Temple's inequality for a quadratic-plus-quartic potential in four dimensions

(a) A particle in four dimensions has H = −∇² + V with V = 2r⁴ + r²/4 (ħ²/2m = 1). E₀ is its lowest energy with angular momentum ℓ = 1. Enclose E₀ from the mean and variance of H in simple states, with a proved bound on the next level.
(b) As in (a), with ℓ = 3.

Bounds are rounded outwards (lower ones down, upper ones up). Gaps and percentages come from the rounded numbers as printed.

(a) Writing ψ = rYf(r), with Y a spherical harmonic, makes f a radial function in 6 dimensions, with ∇²f = f″ + 5f′/r and weight r⁵.

Let E₁ be the next level in this sector. The harmonic potential V₀ = 9r² has levels eₙ = 3(4n + 6). Since
  V − V₀ + 77/8 = 2r⁴ − 35r²/4 + 77/8 = 2(r² − 35/16)² + 7/128 ≥ 0
min–max gives E₁ ≥ 30 − 77/8 = 163/8.

If E₁ ≥ ρ, then (H − E₀)(H − ρ) ≥ 0, so a state of mean energy η < ρ and variance σ² gives Temple's bounds η − σ²/(ρ − η) ≤ E₀ ≤ η. Take ρ = 163/8.

For f = φ = e^(−5r²/4), (H − 15)f = (2r⁴ − 6r²)φ. Averaging over the normalized φ², ⟨rⁿ⁺²⟩/⟨rⁿ⟩ = (n + 6)/5, so ⟨r²⟩ = 6/5, ⟨r⁴⟩ = 48/25, ⟨r⁶⟩ = 96/25 and ⟨r⁸⟩ = 1152/125. Then
  (f, (H − 15)f) = ⟨2r⁴ − 6r²⟩ = 96/25 − 36/5 = −84/25
  ‖(H − 15)f‖² = ⟨4r⁸ − 24r⁶ + 36r⁴⟩ = 4608/125 − 2304/25 + 1728/25 = 1728/125
so η = 15 − 84/25 = 291/25 and σ² = 1728/125 − (84/25)² = 1584/625. Thus E₀ ≥ 291/25 − (1584/625)/(163/8 − 291/25) = 99141/8735 > 11.349.

So 11.349 ≤ E₀ ≤ 11.640, a gap of 2.5% of the height above the bottom of the well. Numerically (uncertified) E₀ ≈ 11.5495. On the same scale the lower bound misses it by 1.7%, and the upper by 0.78%. With the numerical E₁ ≈ 23.47 for ρ, this state would give about 11.4258 (uncertified).

(b) Writing ψ = r³Yf(r), with Y a spherical harmonic, makes f a radial function in 10 dimensions, with ∇²f = f″ + 9f′/r and weight r⁹.

The harmonic potential V₀ = 9r² has levels eₙ = 3(4n + 10). Since
  V − V₀ + 77/8 = 2r⁴ − 35r²/4 + 77/8 = 2(r² − 35/16)² + 7/128 ≥ 0
min–max gives E₁ ≥ 42 − 77/8 = 259/8.

Take ρ = 259/8.

For f = φ = e^(−3r²/2), (H − 30)f = (2r⁴ − 35r²/4)φ. Averaging over the normalized φ², ⟨rⁿ⁺²⟩/⟨rⁿ⟩ = (n + 10)/6, so ⟨r²⟩ = 5/3, ⟨r⁴⟩ = 10/3, ⟨r⁶⟩ = 70/9 and ⟨r⁸⟩ = 560/27. Then
  (f, (H − 30)f) = ⟨2r⁴ − 35r²/4⟩ = 20/3 − 175/12 = −95/12
  ‖(H − 30)f‖² = ⟨4r⁸ − 35r⁶ + 1225r⁴/16⟩ = 2240/27 − 2450/9 + 6125/24 = 14245/216
so η = 30 − 95/12 = 265/12 and σ² = 14245/216 − (95/12)² = 1415/432. Thus E₀ ≥ 265/12 − (1415/432)/(259/8 − 265/12) = 193535/8892 > 21.76.

So 21.76 ≤ E₀ ≤ 22.09, a gap of 1.5% of the height above the bottom of the well. Numerically (uncertified) E₀ ≈ 21.953. On the same scale the lower bound misses it by 0.88%, and the upper by 0.62%. With the numerical E₁ ≈ 35.75 for ρ, this state would give about 21.844 (uncertified).